Chiral two-photon Rabi model with a Stark term: lowest level of a sector

A doublet (σz = ±1, σ₊ = σ₋† = |↑⟩⟨↓|) couples to untruncated oscillators a and b. In units of a's quantum,
H = a†a + 0.5b†b + 1.5σz + 0.25σz a†a + 0.4(a²σ₊ + a†²σ₋) + 0.4(b†²σ₊ + b²σ₋).
Enclose the lowest energy E among the states that H connects to |0,0,↓⟩ (no quanta in a, none in b).

Bounds are rounded outwards (lower ones down, upper ones up). Gaps, misses and percentage errors come from the printed numbers.

a²σ₊ annihilates |0,0,↓⟩, and b†²σ₊ and a†²σ₋ alternately generate |0,0,↓⟩, |0,2,↑⟩, |2,2,↓⟩, |2,4,↑⟩, |4,4,↓⟩, …. In this chain d(n) = ⟨n|H|n⟩ and β(n) = ⟨n−1|H|n⟩², counting sites from 0.
|2j,2j,↓⟩: d(2j) = 2j + 0.5(2j) − 1.5 − 0.25(2j) = 2.5j − 1.5, β(2j) = 0.16(2j)(2j−1).
|2j,2j+2,↑⟩: d(2j+1) = 2j + 0.5(2j+2) + 1.5 + 0.25(2j) = 3.5j + 2.5, β(2j+1) = 0.16(2j+2)(2j+1).
Thus d = −1.5, 2.5, 1, 6, 3.5, 9.5, 6, 13, … and β = 0, 0.32, 0.32, 1.92, 1.92, 4.8, 4.8, 8.96, ….

For any weight q > 0, a link can lower the energy by at most qψ(n)² + (β/q)ψ(n−1)², by a completed square. So H ≥ diag R, with R(n) = d(n) − q(n) − β(n+1)/q(n+1) and q(0) = 0. The weights q(2j) = 2j and q(2j+1) = 1.25(2j+2) give
R(2j) = 2.5j − 1.5 − 2j − 0.128(2j+1) = 0.244j − 1.628,
R(2j+1) = 3.5j + 2.5 − 1.25(2j+2) − 0.16(2j+1) = 0.68j − 0.16.
So R = −1.628, −0.16, −1.384, 0.52, −1.14, … and E ≥ R(0) = −1.628.

Now keep sites 0 to 3 exact. For the tail, q(2j) = 2j and q(2j+1) = 2j+2 give
R(2j) = 2.5j − 1.5 − 2j − 0.16(2j+1) = 0.18j − 1.66,
R(2j+1) = 3.5j + 2.5 − (2j+2) − 0.16(2j+1) = 1.18j + 0.34.
Beyond site 3, R(n) ≥ R(4) = −1.3 ≥ x = −1.5813, so there the pivots of H − x, eliminated inwards by p(n) = d(n) − x − β(n+1)/p(n+1), are at least q(n). From q(4) = 4, rounding down:
p(3): 7.5813 − 1.92/4 → 7.1013
p(2): 2.5813 − 1.92/7.1013 → 2.3109
p(1): 4.0813 − 0.32/2.3109 → 3.9428
p(0): 0.0813 − 0.32/3.9428 → 0.0001
All are positive, so E ≥ −1.5813. The state ψ = (200, −29, 7, −1) has Σψ² = 40891 and Σdψ² = −60000 + 2102.5 + 49 + 6 = −57842.5, and the links subtract 2(5800√0.32 + 203√0.32 + 7√1.92) ≥ 6811, so ⟨H⟩ ≤ (−57842.5 − 6811)/40891 ≤ −1.5811.

The coupling lowers the level by S = d(0) − E ≈ 0.0812. Each row is a separate certificate, whose pivots keep more digits than the worked ones.
last site kept | lower (pivots) | upper (chain cut there) | gap/S | time
1 | −1.5816 | −1.5784 | 0.039 | 3 ms
2 | −1.58145 | −1.58087 | 0.0071 | 3 ms
3 | −1.581164 | −1.581142 | 2.7e-4 | 4 ms
4 | −1.5811616 | −1.5811584 | 3.9e-5 | 4 ms
5 | −1.58116012 | −1.58115998 | 1.7e-6 | 4 ms
6 | −1.581160109 | −1.581160088 | 2.6e-7 | 4 ms

The bound −1.628 misses by 58% of S, of which 64% is ⟨R⟩ − R(0) and 36% the dropped squares. Uncertified, ⟨a†a⟩ ≈ 0.00252, ⟨b†b⟩ ≈ 0.0429 and ⟨σz⟩ ≈ −0.960.

Second-order perturbation theory about site 0 gives −1.5 − 0.32/4 ≈ −1.58000, which is too high by 1.4% of S. Fourth order adds (0.32/4²)(0.32/4 − 0.32/2.5) ≈ −0.00096, and the sum, −1.58096, is too high by 0.25% of S.

With the couplings scaled by λ, new round weights, and the miss and S taken from each row's upper bound:
λ | bound from the least R | E | its miss/S
0.25 | −1.50625 | [−1.50501, −1.50500] | 25%
0.5 | −1.52500 | [−1.52007, −1.52006] | 25%
1.5 | −1.788 | [−1.688, −1.687] | 54%